Counting the levels of a Coulomb potential with an exponential core

In the continuum in three dimensions, H = −½∇² + V(r) in atomic units, with V(r) = −1/r + 10e^(−0.5r). For E = −0.008, −0.014 and −0.03, limit the number N(ℓ) of levels below E with angular momentum ℓ, and the total Σ(2ℓ + 1)N(ℓ).

Limits and their constants are rounded outwards to the digits shown (lower ones down, upper ones up), before being turned into whole counts. The tables' limits and the percentages come from the printed numbers.

In t = ln r, N(ℓ) counts the levels of −d²/dt² − q below −λ², where λ = ℓ + ½ and q = r²(E − V)/0.5. At E = −0.008, q = 2r − 0.016r² − 20r²e^(−0.5r), which peaks at r ≈ 62 and vanishes at 0.105, 9.20 and 125. As q ≤ 62.5 ≤ 8.5², only ℓ ≤ 7 can count (Hardy). Each nodal interval needs its own share of ∫q₊^p dt, where q₊ = max(q, 0) (Bargmann for p = 1, otherwise Glaser–Martin–Grosse–Thirring):
∫q₊ dt ≈ 102.88, times 1/2, gives N ≤ 51.44/λ
∫q₊² dt ≈ 4911.3, times 3/16, gives N ≤ 920.9/λ³
∫q₊⁴ dt ≈ 1.3815×10⁷, times 945/8192, gives N ≤ 1594000/λ⁷
Solvable wells in t, with y ∝ r^b, give both limits. Morse's c + A(2y − y²) has ⌈(√A − √(λ² − c))/|b| − ½⌉ levels. A negative count means none. Interval arithmetic proves:
(a) Aimed at ℓ = 0, y = r/68 allows q ≥ −48.98 + 110(2y − y²), so N ≥ ⌈9.988 − √(λ² + 48.98)⌉.
(b) Aimed at ℓ = 5, y = r/62 allows q ≤ 1.99 + 61(2y − y²), so N ≤ ⌈7.311 − √(λ² − 1.99)⌉ for λ² > 1.99.
(c) Aimed at ℓ = 0, y = r/68 allows q ≤ 0.01 + 67(2y − y²), so N ≤ ⌈7.686 − √(λ² − 0.01)⌉.
The table has the three integral limits that depend on λ, which are to be rounded down, and the lettered ones, which are to be rounded up. Then come the range that all the limits prove, and the true N from a validated node count.
ℓ | p=1 | p=2 | p=4 | (a) | (b) | (c) | proved | N
0 | 102.9 | 7370 | 205000000 | 2.97 | none | 7.20 | 3–8 | 5
1 | 34.3 | 273 | 93300 | 2.83 | 6.81 | 6.19 | 3–7 | 5
2 | 20.6 | 58.94 | 2620 | 2.55 | 5.25 | 5.19 | 3–6 | 4
3 | 14.7 | 21.5 | 248 | 2.16 | 4.11 | 4.19 | 3–5 | 4
4 | 11.5 | 10.2 | 42.7 | 1.66 | 3.04 | 3.19 | 2–4 | 3
5 | 9.36 | 5.54 | 10.5 | 1.08 | 1.995 | 2.19 | 2 | 2
6 | 7.92 | 3.36 | 3.26 | 0.43 | 0.97 | 1.19 | 1 | 1
7 | 6.86 | 2.19 | 1.20 | −0.28 | −0.05 | 0.19 | 0 | 0
The total, 130, is bracketed by 3 + 9 + 15 + 21 + 18 + 22 + 13 = 101 and 8 + 21 + 30 + 35 + 36 + 22 + 13 = 165. For ℓ ≤ 7, Bargmann alone allows 781, and all the integrals 601. Numerically, as λ rises from ½, N drops at λ ≈ 2.45, 4.19, 5.37, 6.40 and 7.41. These have Σλ ≈ 25.82 and Σλ³ ≈ 912.1, which are 50% and 99% of their Lieb–Thirring limits, 51.44 and 920.9.

At E = −0.014, q = 2r − 0.028r² − 20r²e^(−0.5r), which peaks at r ≈ 36 and vanishes at 0.105, 9.36 and 71.4. As q ≤ 35.72 ≤ 6.5², only ℓ ≤ 5 can count. The integrals are about 49.822, 1430.1 and 1387900, so N ≤ 24.92/λ, 268.2/λ³ and 160200/λ⁷.
Pöschl and Teller's c + Ay/(1 + y)² has ⌈(√(A + b²/4) − 2√(λ² − c))/b − ½⌉ levels.
(a) Aimed at ℓ = 4, y = r/36 allows q ≥ −57.29 + 93(2y − y²), so N ≥ ⌈9.143 − √(λ² + 57.29)⌉.
(b) Aimed at ℓ = 0, y = r/39 allows q ≥ −54.86 + 90(2y − y²), so N ≥ ⌈8.986 − √(λ² + 54.86)⌉.
(c) Aimed at ℓ = 4, y = r/36 allows q ≤ 36(2y − y²), so N ≤ ⌈5.500 − λ⌉.
(d) Aimed at ℓ = 0, y = (r/29)³ allows q ≤ 0.06 + 228y/(1 + y)², so N ≤ ⌈4.558 − 2√(λ² − 0.06)/3⌉.
ℓ | p=1 | p=2 | p=4 | (a) | (b) | (c) | (d) | proved | N
0 | 49.9 | 2150 | 20600000 | 1.55 | 1.56 | 5.00 | 4.27 | 2–5 | 3
1 | 16.7 | 79.5 | 9380 | 1.42 | 1.42 | 4.00 | 3.58 | 2–4 | 3
2 | 9.97 | 17.2 | 263 | 1.17 | 1.16 | 3.00 | 2.90 | 2–3 | 3
3 | 7.12 | 6.26 | 24.9 | 0.80 | 0.79 | 2.00 | 2.24 | 1–2 | 2
4 | 5.54 | 2.95 | 4.29 | 0.33 | 0.31 | 1.00 | 1.57 | 1 | 1
5 | 4.54 | 1.62 | 1.06 | −0.22 | −0.24 | 0.00 | 0.90 | 0 | 0
The total, 50, is bracketed by 2 + 6 + 10 + 7 + 9 = 34 and 5 + 12 + 15 + 14 + 9 = 55.

At E = −0.03, q = 2r − 0.06r² − 20r²e^(−0.5r), which peaks at r ≈ 19 and vanishes at 0.105, 9.89 and 33.3. As q ≤ 15.82 ≤ 4.5², only ℓ ≤ 3 can count. The integrals are about 13.205, 167.69 and 32332, so N ≤ 6.603/λ, 31.45/λ³ and 3730/λ⁷.
(a) Aimed at ℓ = 2, y = r/19 allows q ≥ −74.21 + 90(2y − y²), so N ≥ ⌈8.986 − √(λ² + 74.21)⌉.
(b) Aimed at ℓ = 0, y = r/20 allows q ≥ −70.49 + 86(2y − y²), so N ≥ ⌈8.773 − √(λ² + 70.49)⌉.
(c) Aimed at ℓ = 2, y = (r/19)⁴ allows q ≤ 0.18 + 72y/(1 + y)², so N ≤ ⌈1.680 − √(λ² − 0.18)/2⌉.
(d) Aimed at ℓ = 0, y = (r/18)⁶ allows q ≤ 0.06 + 148y/(1 + y)², so N ≤ ⌈1.589 − √(λ² − 0.06)/3⌉.
ℓ | p=1 | p=2 | p=4 | (a) | (b) | (c) | (d) | proved | N
0 | 13.3 | 252 | 478000 | 0.35 | 0.36 | 1.55 | 1.45 | 1–2 | 1
1 | 4.41 | 9.32 | 219 | 0.24 | 0.24 | 0.97 | 1.10 | 1 | 1
2 | 2.65 | 2.02 | 6.12 | 0.01 | 0.01 | 0.45 | 0.76 | 1 | 1
3 | 1.89 | 0.74 | 0.58 | −0.32 | −0.33 | −0.05 | 0.43 | 0 | 0
The total, 9, is bracketed by 1 + 3 + 5 = 9 and 2 + 3 + 5 = 10.